Is there a gap in a qutrit chain with the moves 02 ↔ 11 and 12 ↔ 21?

Each site of an infinite chain has the states |0⟩, |1⟩, |2⟩, and H = Σhᵢ, where hᵢ acts on 2 consecutive sites as P₁ + P₂ + (1/2)P₃, with orthogonal projectors on
P₁: 2|02⟩ − |11⟩
P₂: 3|12⟩ − 2|21⟩
P₃: the span of |01⟩, |10⟩, |22⟩
Bound Δ, the infimum of the positive spectrum over all finite defects and domain walls between zero-energy states.

All bounds are rounded outwards (lower ones down, upper ones up). The percentage width comes from the printed bounds, as does the percentage after “at least”, which is rounded down.

The moves conserve the count N(1) + 2N(2). Up to period 3, the repeating pattern on which no term acts is 0.

Upper bounds. H maps a finite defect in such patterns only to other shapes and positions of it, and any positive level among these is at least Δ. A search of hundreds of defects for low levels gave these examples:
- …000 201 000… and …000 1101 000… form a closed class, which stays in place. On it 5H = [[9,−2], [−2,11]]. Here the lowest level is (10 − √5)/5 ≤ 1.553.
- …000 1 000… cannot move. On it H = 1.
- …000 2 000… and …000 11 000… form a closed class, which stays in place. On it 5H = [[4,−2], [−2,6]]. Here the lowest level is (5 − √5)/5 ≤ 0.5528.

On 3 sites, h₁+h₂ splits the strings on which it acts into connected classes:
001 (and 3 more with this spectrum): 1/2
002 011 (and 1 more with this spectrum): [[8,−4], [−4,7]]/10, characteristic polynomial 10x² − 15x + 4, eigenvalues (15 − √65)/20, (15 + √65)/20
010 (and 2 more with this spectrum): 1
012 021 102 111: [[155,−60,0,0], [−60,144,0,−52], [0,0,169,−52], [0,−52,−52,52]]/130, characteristic polynomial 1300x⁴ − 5200x³ + 6783x² − 3006x + 196, eigenvalues 0.0782, 0.795, 1.42, 1.70
022 112 121 202 211: [[169,−52,0,0,0], [−52,116,−60,0,0], [0,−60,130,0,−60], [0,0,0,104,−52], [0,0,−60,−52,66]]/130, characteristic polynomial 8450x⁵ − 38025x⁴ + 60730x³ − 40285x² + 9230x − 64, eigenvalues 0.00715, 0.479, 0.966, 1.34, …
120 210: [[18,−12], [−12,21]]/26, characteristic polynomial 26x² − 39x + 9, eigenvalues (39 − 3√65)/52, (39 + 3√65)/52
122 212 221: [[31,−12,0], [−12,26,−12], [0,−12,21]]/26, characteristic polynomial (x − 1)(676x² − 1352x + 363), eigenvalues (26 − √313)/26, 1, (26 + √313)/26

A short certificate, checked exactly, is M = 0.4{h₁,h₂} + 0.5{h₂,h₃} + 0.1{h₃,h₄} + 0.5{h₁,h₃} + 0.5{h₂,h₄} + {h₁,h₄} + ΣᵢΣ_P aᵢ(P) g(P) Pᵢ ≥ 0, where h = Σg(P) P:
projector | g | a₁, a₂, a₃, a₄ | g − Σa
P₁ | 1 | 0.12, 0.2, 0.4, 0.1 | 0.18
P₂ | 1 | 0.2, 0.4, 0.2, 0.02 | 0.18
P₃ | 1/2 | 0.01, 0.15, 0.15, 0.01 | 0.18
The anticommutators have total weight 1 at each distance up to 3, as in H², and farther terms commute and have products ≥ 0. So the translates of M add up to at most H² − 0.18H, and Δ ≥ 0.18.

Lower bounds. Let εₘ be the least nonzero level of m consecutive terms with open ends. Terms more than 1 apart commute, so their products are ≥ 0, and ‖h‖ ≤ 1. Squaring the block and adding its translates, as Knabe did, then gives Δ ≥ (mεₘ − 1)/(m − 1). Gosset and Mozgunov's weights j(m + 1 − j) on the terms give (28/27)(ε₆ − 3/28) at m = 6. More flexibly, a semidefinite program makes Σᵢⱼhᵢhⱼ/(m − |i − j|) − γΣhᵢ/m + Y⊗1 − 1⊗Y ≥ 0 on the block, where Y acts on the excited states of m − 1 terms, within each class of strings that they connect. Over all translates Y cancels and only distant products are missing, so H² ≥ γH and Δ ≥ γ.
m | largest matrix | εₘ ≥ | in the class of | Knabe | Gosset–Mozgunov | unknowns in Y | γ | seconds
2 | 5 | 0.00715 | 022 | none | none | 5 | fails (≈ −0.38) | 0.03
3 | 12 | 0.0622 | 0122 | none | none | 47 | 0.211 | 0.1
4 | 30 | 0.1189 | 00222 | none | none | 256 | 0.349 | 0.3
5 | 76 | 0.1820 | 001222 | none | 0.0428 | 1557 | 0.485 | 2
6 | 196 | 0.2459 | 0002222 | 0.0950 | 0.143 | – | not run | 0.3

What mattered at m = 5. Each version of that inequality is limited by a worst block state (uncertified), whose products at distance 0, 1, … add up to about the best γ, in units of its energy. With Y = 0 it has 3, 24, 27, 36, 10% of its energy on successive terms, whereas Y forces equal shares.
version | % of its energy in the leading parts of h | products by distance | γ
Y = 0 | P₃: 66, P₁: 23, P₂: 11 | 0.669, −0.728, 0.153, 0.016, 0.003 | 0.112
no products beyond distance 1 | P₃: 53, P₂: 31, P₁: 16 | 0.7339, −0.6946 | 0.0392
full | P₃: 53, P₂: 29, P₁: 18 | 0.735, −0.642, 0.209, 0.116, 0.067 | 0.485

So 0.485 ≤ Δ ≤ 0.5528, a width of 12% of the upper bound. The level ε₆ ≤ 0.2460, with 3, 18, 21, 22, 28, 8% of its energy on successive terms, lies at least 49% below Δ: the ends put it inside the bulk gap.